Sb–H stretches of bromostibine with 3 quanta

In bromostibine (SMILES [Br][SbH2]), take 2 Sb–H bonds that share their Sb atom, and no other motion. With Δrᵢ a bond's extension and Morse parameters a = 1.41 Å⁻¹, let xᵢ = aᵢΔrᵢ ∈ ℝ, pᵢ = −i∂/∂xᵢ and yᵢ = 1 − exp(−xᵢ). Masses, angles and B3LYP/def2-TZVPP force constants, rounded, give in cm⁻¹

H = 33.5(p₁² + p₂²) + 27600(y₁² + y₂²) − 170y₁y₂.

With eigenvalues E₀ ≤ E₁ ≤ … counted by multiplicity, enclose the cluster E₆ to E₉, in which the bonds share 3 quanta. All claims are about this model, not about experiment.

Bounds, including derived ones and the highest Ritz value, are rounded outwards (lower ones down, upper ones up), and the fraction paid for each cross term is rounded up. Percentages come from the printed numbers.

Uncoupled, the Morse levels are 1923.122(v + ½) − 33.5(v + ½)². In products of those states the cluster's diagonal energies are 7273.4 for |30⟩, |03⟩; 7407.0 for |21⟩, |12⟩. Moving one quantum gives elements such as ⟨30|H|21⟩ = −4.6 and ⟨21|H|12⟩ = −5.3; for harmonic bonds 1 and 2 with a single quantum it would be −85/28.70 = −3.0, where 28.70 is √(27600/33.5). The eigenvalues of this block are the usual local-mode estimate, and are not bounds.

To count levels, pay for each cross term out of its two squares (2|ab| ≤ a² + b²). That leaves 1 of the pᵢ² terms and 0.996 of the yᵢ² terms, so H is at least a sum of Morse oscillators with levels 1919.272(v + ½) − 33.5(v + ½)². It gives E₆ ≥ 7258.3, which is 14.9 too low. But it has just 10 states with at most 3 quanta, and the lowest of the others, |04⟩, proves E₁₀ ≥ 8909.6.

That is 1497 above the highest Ritz value in those 10 products, 7412.43, so Temple's inequality, with that Ritz vector's variance, gives E₉ ≥ 7412.38. For the other levels it would divide by spacings inside the cluster. Lehmann's method needs only the outer gap: if (H − λ)(H − 8909.6) is negative on a j-dimensional space, then E_(10−j) > λ. The table gives the distance between Lehmann's and Ritz's bounds before rounding (but with their floating-point margins), for three levels and for the widest in the cluster, which is also given relative to the cluster's spread of 139.

quanta in the basis | functions | E₀ | E₆ | E₉ | widest | widest/spread | time
≤ 3 | 10 | 6.1×10⁻⁶ | 0.024 | 0.042 | 0.042 | 0.030% | 10 ms
≤ 5 | 21 | 7.7×10⁻⁸ | 0.0025 | 0.0025 | 0.0049 | 0.0035% | 30 ms
≤ 7 | 36 | 3.6×10⁻⁸ | 4.4×10⁻⁵ | 2.6×10⁻⁵ | 7.9×10⁻⁵ | 5.7×10⁻⁵% | 30 ms
≤ 9 | 55 | 5.0×10⁻⁸ | 1.2×10⁻⁶ | 5.9×10⁻⁷ | 1.7×10⁻⁶ | 1.2×10⁻⁶% | 30 ms

The best enclosures are 1906.31848 ≤ E₀ ≤ 1906.31849 and the following. The last column is the Ritz state's weight on products with all quanta in one bond, uncertified.

level | enclosure | block's eigenvalue | which is | weight
E₆ | [7273.18548, 7273.18549] | 7273.1973 | too high | 1.00
E₇ | [7273.23061, 7273.23062] | 7273.2430 | too high | 1.00
E₈ | [7401.82051, 7401.82052] | 7401.8331 | too high | 0.001
E₉ | [7412.40345, 7412.40346] | 7412.4162 | too high | 0.001

The same calculation encloses the lower clusters. The lowest 2 levels of a cluster span [5.6130, 5.6131] with 1 quantum, [0.63629, 0.63631] with 2 and [0.045120, 0.045140] with 3. So for these Sb–H bonds the span provably shrinks from 1 to 3 quanta.

Gaps and ratios use the printed bounds unless stated. Intermediate decimals and uncertified values are each rounded from full precision.